Hydrogen in a hard sphere with a field gradient

In atomic units and without spin, H = ½p² − 1/r + 0.9(2z² − x² − y²) in the continuum ball r < 2, with ψ = 0 at its wall. Enclose E, the lowest level with L_z = 0 and even parity in z. Levels are counted within that sector.

Bounds are rounded outwards (lower ones and floors down, upper ones up). Gaps come from the printed numbers.

Split off U = 0.9(2z² − x² − y²), which is at least −3.6 in the ball. The rest separates, and local energies bound its first levels:
level | orbital | at least | with U = −3.6
1 | 1s | −0.126 | −3.726
2 | 3d | 3.327 | −0.273
3 | 2s | 3.327 | −0.273
4 | 5g | 7.646 | 4.046

Try f = (2 − r)Y(0, 0), where Y(ℓ, m) are normalized spherical harmonics with Condon–Shortley signs.
  (2z² − x² − y²)Y(0, 0) = r²[(2√5/5)Y(2, 0)], and ⟨r²⟩ = 8/7.
With ⟨½p²⟩ = 5/4 and ⟨1/r⟩ = 5/4, E ≤ 1.25 − 1.25 ≤ 0.000, and the variance is 1.859. Temple's bound E ≥ ⟨H⟩ − variance/(ρ − ⟨H⟩) needs a floor ρ under level 2 but above ⟨H⟩, and −0.273 is too low.

To raise it, replace U by sU − 3.6(1 − s), so that every level rises with s. A floor ρ for one level then stays valid at larger s. There, each negative root of (H − ρ)v = μ(H − ρ)²v in a basis gives a floor ρ + 1/μ for one of the levels below (Lehmann). With 56 polynomials, and each s chosen beforehand from their Ritz values:
s | floor used | new floors, from level 1 | seconds, given the matrices
0.85 | 4.046 for level 4 | −0.811, 2.119, 3.976 | 0.003
1 | 3.976 for level 3 | −0.325, 2.538 | 0.002
With ρ = 2.538 as the floor for level 2, the single function f gives about 0.0000 − 1.859/2.538, so E ≥ −0.74. Four orthogonal functions, each normalized, do better:
function | row of H | row of H² | coefficient
(2 − r)Y(0, 0) | 0, 0.6614, 1.1110, 0 | 1.8593, 4.6134, 6.1629, 3.2353 | 30
(2 − r)(r − 1)Y(0, 0) | 0.6614, 3.5000, 1.1758, 0.8123 | 4.6134, 22.1672, 13.2967, 18.2186 | −5
r²(2 − r)Y(2, 0) | 1.1110, 1.1758, 4.7973, 2.1883 | 6.1629, 13.2967, 38.5353, 64.4499 | −5
r²(2 − r)(r − 7/5)Y(2, 0) | 0, 0.8123, 2.1883, 12.0593 | 3.2353, 18.2186, 64.4499, 264.3330 | 1
That mixture has ⟨H⟩ ≈ −283.4442/951 ≈ −0.2980, ⟨H²⟩ ≈ 254.6435/951 ≈ 0.2678 and variance 0.179, so −0.362 ≤ E ≤ −0.298.

Lehmann's lower bound is Temple's for the best mixture. Here it and Ritz's upper bound use polynomials in r, x, y and z that vanish at the wall, and Δ ≈ 2.86 is the distance to level 2.
degree | functions | Lehmann from −0.273 | Lehmann from 2.538 | Ritz | gap/Δ | seconds, given the matrices
1 | 1 | no bound | −0.74 | 0.01 | 0.26 | 0.003
2 | 2 | no bound | −0.44 | −0.12 | 0.11 | 0.003
3 | 4 | −23 | −0.361 | −0.295 | 0.023 | 0.003
4 | 6 | −2.0 | −0.329 | −0.315 | 0.0049 | 0.003
5 | 9 | −1.05 | −0.3254 | −0.3231 | 8.0e-4 | 0.003
7 | 16 | −0.352 | −0.324794 | −0.324731 | 2.2e-5 | 0.003
9 | 25 | −0.32520 | −0.3247772 | −0.3247719 | 1.9e-6 | 0.003
11 | 36 | −0.3247756 | −0.324772471 | −0.324772415 | 2.0e-8 | 0.003

The best function has ⟨2z² − x² − y²⟩ ≈ −0.431 (f has 0), and its largest weights are 0.9517 on Y(0, 0), 0.0472 on Y(2, 0), 0.0010 on Y(4, 0) and 1.1e-5 on Y(6, 0) (uncertified).

Scaling the applied field:
factor | steps in s | level 2's floor before | after | lower | upper
0.1 | 0 | 2.967 | 2.967 | −0.12726 | −0.12725
0.3 | 1 | 2.247 | 3.099 | −0.14448 | −0.14447
0.7 | 1 | 0.807 | 2.781 | −0.22524 | −0.22523
1 | 2 | −0.273 | 2.538 | −0.32478 | −0.32477
1.3 | 2 | −1.353 | 2.298 | −0.45867 | −0.45866